One electron on the bare nuclei of C₃H₅NO₃ (SMILES NC(=O)CC(=O)O)

The 12 nuclei of C₃H₅NO₃ are fixed by this idealized Z-matrix, in bohr and degrees:
N1
C2 N1 2.6
O3 C2 2.3 N1 120
C4 C2 2.85 N1 118 O3 −175
C5 C4 2.85 C2 116 N1 −40
O6 C5 2.3 C4 127 C2 10
O7 C5 2.55 C4 112 C2 −170
H8 N1 1.9 C2 115 O3 −10
H9 N1 1.9 C2 119 O3 −155
H10 C4 2.05 C2 107 N1 −160
H11 C4 2.05 C2 108 N1 85
H12 O7 1.85 C5 105 C4 180
One nonrelativistic electron in ℝ³ has H = −½Δ − Σ Zᵢ/rᵢ in atomic units. We enclose the deepest levels of this ion, C₃H₅NO₃⁵³⁺.

Bounds are rounded outwards (lower ones down, upper ones up). Percentages come from the printed numbers.

Near a nucleus Z, the other 11 attract by Φ + U₁ + U₂ + …, where the multipole Uₗ has the angular mean square (Mₗrˡ)²/(2l+1), so M₁ is the field. Its 1s level should be near e = −Z²/2 − Φ. Distances are shown rounded, but all sums use them unrounded.
N1: Φ = 6/2.6 + 8/4.25 + 6/4.67 + 6/5.58 + 8/5.28 + 8/8.08 + 2×1/1.9 + 1/6.28 + 1/5.52 + 1/8.96 ≈ 10.561, so e ≈ −35.061. The fields, 0.89 from C2, 0.44 from O3, 0.29 from O6, 0.28 from H8 and 7 more, combine to M₁ = 1.62; M₂ = 0.454 and M₃ = 0.230.
C2: Φ = 7/2.6 + 8/2.3 + 6/2.85 + 6/4.83 + 8/5.54 + 8/7.04 + 1/3.81 + 1/3.89 + 1/3.97 + 1/3.99 + 1/8.33 ≈ 13.237, so e ≈ −31.237. The fields, 1.5 from O3, 1.0 from N1, 0.74 from C4, 0.26 from O6 and 7 more, combine to M₁ = 0.151; M₂ = 0.793 and M₃ = 0.433.
O3: Φ = 7/4.25 + 6/2.3 + 6/4.51 + 6/6.84 + 8/7.68 + 8/8.82 + 1/4.57 + 1/5.88 + 1/4.74 + 1/5.45 + 1/10.2 ≈ 9.296, so e ≈ −41.296. The fields, 1.1 from C2, 0.39 from N1, 0.30 from C4, 0.14 from O6 and 7 more, combine to M₁ = 2.16; M₂ = 0.626 and M₃ = 0.226.
C4: Φ = 7/4.67 + 2×6/2.85 + 8/4.51 + 8/4.62 + 8/4.48 + 1/6.36 + 1/5.05 + 2×1/2.05 + 1/6.03 ≈ 12.499, so e ≈ −30.499. The fields, 0.74 from C2, 0.74 from C5, 0.40 from O7, 0.39 from O3 and 7 more, combine to M₁ = 1.19; M₂ = 0.375 and M₃ = 0.242.
C5: Φ = 7/5.58 + 6/4.83 + 8/6.84 + 6/2.85 + 8/2.3 + 8/2.55 + 1/7.37 + 1/4.91 + 1/3.98 + 1/4.06 + 1/3.52 ≈ 13.508, so e ≈ −31.508. The fields, 1.5 from O6, 1.2 from O7, 0.74 from C4, 0.26 from C2 and 7 more, combine to M₁ = 0.437; M₂ = 0.819 and M₃ = 0.452.
O6: Φ = 7/5.28 + 6/5.54 + 8/7.68 + 6/4.62 + 6/2.3 + 8/4.22 + 1/6.87 + 1/3.94 + 1/5.94 + 1/5.87 + 1/4.22 ≈ 10.227, so e ≈ −42.227. The fields, 1.1 from C5, 0.45 from O7, 0.28 from C4, 0.25 from N1 and 7 more, combine to M₁ = 2.08; M₂ = 0.578 and M₃ = 0.224.
O7: Φ = 7/8.08 + 6/7.04 + 8/8.82 + 6/4.48 + 6/2.55 + 8/4.22 + 1/9.89 + 1/7.41 + 1/4.80 + 1/5.12 + 1/1.85 ≈ 9.392, so e ≈ −41.392. The fields, 0.92 from C5, 0.45 from O6, 0.30 from C4, 0.29 from H12 and 7 more, combine to M₁ = 1.87; M₂ = 0.480 and M₃ = 0.198.

Cutting space into disjoint balls and their exterior, with Neumann conditions, lowers every level. For a nucleus alone in a ball of radius d, the slopes of hydrogen's regular s and p solutions at Zd give floors, in units of Z²: O (d = 0.7) has its first two levels above −0.503×64 and −0.181×64; N (d = 0.8) has its first two levels above −0.503×49 and −0.181×49; C (d = 0.8) has its first two levels above −0.509×36 and −0.193×36; H (d = 0.5) has no level under −3.056. In C5's ball the others attract by at most Σ Z/(distance − 0.8) ≈ 7/4.78 + 6/4.03 + 8/6.04 + 6/2.05 + 8/1.5 + 8/1.75 + 1/6.57 + 1/4.11 + 1/3.18 + 1/3.26 + 1/2.72, which rounds up to 18.5. The exterior's potential is harmonic, so it is lowest on some ball's surface. For each ball, here are that attraction, the floors under its first two levels, and the floor under the potential on its surface.
ball | others | first | second | surface
N1 | 13.7 | −38.4 | −22.6 | −22.5
C2 | 18.1 | −36.5 | −25.1 | −25.6
O3 | 11.5 | −43.7 | −23.1 | −23.0
C4 | 16.3 | −34.7 | −23.3 | −23.8
C5 | 18.5 | −36.9 | −25.5 | −26.0
O6 | 12.7 | −44.9 | −24.3 | −24.2
O7 | 11.6 | −43.8 | −23.2 | −23.1
H9 (the worst H) | 15.3 | −18.4 | – | −17.3
So at most 7 levels lie under ρ = −26, set by C5's surface, and the ground energy is at least −44.9, against −1458 for the united atom.

With that count, Temple's lower bound lies about σ²/(−26 − e) under the energy of a trial function with variance σ². A plain 1s has σ² ≈ M₁²/Z² + 9M₂²/2Z⁴ + 45M₃²/Z⁶. The factor 1 + Σ Uₗ(1/(lZ²) + r/((l+1)Z)), over l ≤ L, cancels those multipoles and gains about 9M₁²/4Z⁴ + 15M₂²/2Z⁶ + 525M₃²/8Z⁸.
N1: σ² ≈ 1.62²/49 + 0.454²/534 + 0.230²/2614 ≈ 0.054, and with every remainder bounded it is at most 0.054, costing 0.054/9.06 = 0.0060. Polarizing gains 0.0025 + 1.3×10⁻⁵ + 6.0×10⁻⁷, and leaves σ² ≤ 0.00060, 8.1×10⁻⁵, 5.5×10⁻⁵ for L = 1, 2, 3.
C2: σ² ≈ 0.151²/36 + 0.793²/288 + 0.433²/1037 ≈ 0.0030, and with every remainder bounded it is at most 0.0032, costing 0.0032/5.24 = 0.00061. Polarizing gains 4.0×10⁻⁵ + 0.00010 + 7.3×10⁻⁶, and leaves σ² ≤ 0.0025, 0.00024, 2.6×10⁻⁵ for L = 1, 2, 3.
O3: σ² ≈ 2.16²/64 + 0.626²/910 + 0.226²/5825 ≈ 0.073, and with every remainder bounded it is at most 0.074, costing 0.074/15.3 = 0.0048. Polarizing gains 0.0026 + 1.1×10⁻⁵ + 2.0×10⁻⁷, and leaves σ² ≤ 0.00069, 6.7×10⁻⁵, 5.3×10⁻⁵ for L = 1, 2, 3.
C4: σ² ≈ 1.19²/36 + 0.375²/288 + 0.242²/1037 ≈ 0.040, and with every remainder bounded it is at most 0.041, costing 0.041/4.50 = 0.0091. Polarizing gains 0.0025 + 2.3×10⁻⁵ + 2.3×10⁻⁶, and leaves σ² ≤ 0.00064, 0.00015, 6.4×10⁻⁵ for L = 1, 2, 3.
C5: σ² ≈ 0.437²/36 + 0.819²/288 + 0.452²/1037 ≈ 0.0078, and with every remainder bounded it is at most 0.0081, costing 0.0081/5.51 = 0.0015. Polarizing gains 0.00033 + 0.00011 + 8.0×10⁻⁶, and leaves σ² ≤ 0.0028, 0.00028, 3.6×10⁻⁵ for L = 1, 2, 3.
O6: σ² ≈ 2.08²/64 + 0.578²/910 + 0.224²/5825 ≈ 0.068, and with every remainder bounded it is at most 0.068, costing 0.068/16.2 = 0.0042. Polarizing gains 0.0024 + 9.6×10⁻⁶ + 2.0×10⁻⁷, and leaves σ² ≤ 0.00057, 5.8×10⁻⁵, 4.5×10⁻⁵ for L = 1, 2, 3.
O7: σ² ≈ 1.87²/64 + 0.480²/910 + 0.198²/5825 ≈ 0.055, and with every remainder bounded it is at most 0.055, costing 0.055/15.4 = 0.0036. Polarizing gains 0.0019 + 6.6×10⁻⁶ + 1.5×10⁻⁷, and leaves σ² ≤ 0.00039, 3.9×10⁻⁵, 3.0×10⁻⁵ for L = 1, 2, 3.

Lehmann's method treats the 7 functions together: if (H−λ)(H−ρ) is negative on the span of m of them, m levels lie between λ and ρ. Terms between sites are bounded by Cauchy–Schwarz. This and Ritz's upper bounds take 1.0 s of interval arithmetic. The table has each level's enclosure without polarization, its widths before rounding as L grows, and the best enclosure.
level | near | L=0 | widths at L=1, 2, 3 | best | width/Φ
1 | O6 | [−42.2316, −42.2273] | 3×10⁻⁵, 3×10⁻⁶, 2×10⁻⁶ | [−42.229721, −42.229718] | 3×10⁻⁵%
2 | O7 | [−41.3959, −41.3922] | 3×10⁻⁵, 2×10⁻⁶, 2×10⁻⁶ | [−41.394208, −41.394205] | 3×10⁻⁵%
3 | O3 | [−41.3007, −41.2958] | 4×10⁻⁵, 4×10⁻⁶, 3×10⁻⁶ | [−41.298432, −41.298428] | 4×10⁻⁵%
4 | N1 | [−35.0665, −35.0605] | 7×10⁻⁵, 8×10⁻⁶, 5×10⁻⁶ | [−35.062978, −35.062971] | 7×10⁻⁵%
5 | C5 | [−31.5091, −31.5075] | 0.0005, 5×10⁻⁵, 8×10⁻⁶ | [−31.507991, −31.507982] | 7×10⁻⁵%
6 | C2 | [−31.23785, −31.23724] | 0.0005, 5×10⁻⁵, 7×10⁻⁶ | [−31.237397, −31.237389] | 6×10⁻⁵%
7 | C4 | [−30.5080, −30.4989] | 0.0001, 3×10⁻⁵, 1×10⁻⁵ | [−30.50143, −30.50141] | 0.0002%

The O levels spread over at least 0.931, from O6 up to O3. The C levels spread over at least 1.00, from C5 up to C4. To more digits O3's e is in [−41.2958532, −41.2958531], so level 3 lies between 0.00257 and 0.00258 below it. The balls' −44.9 was 6.3% too low.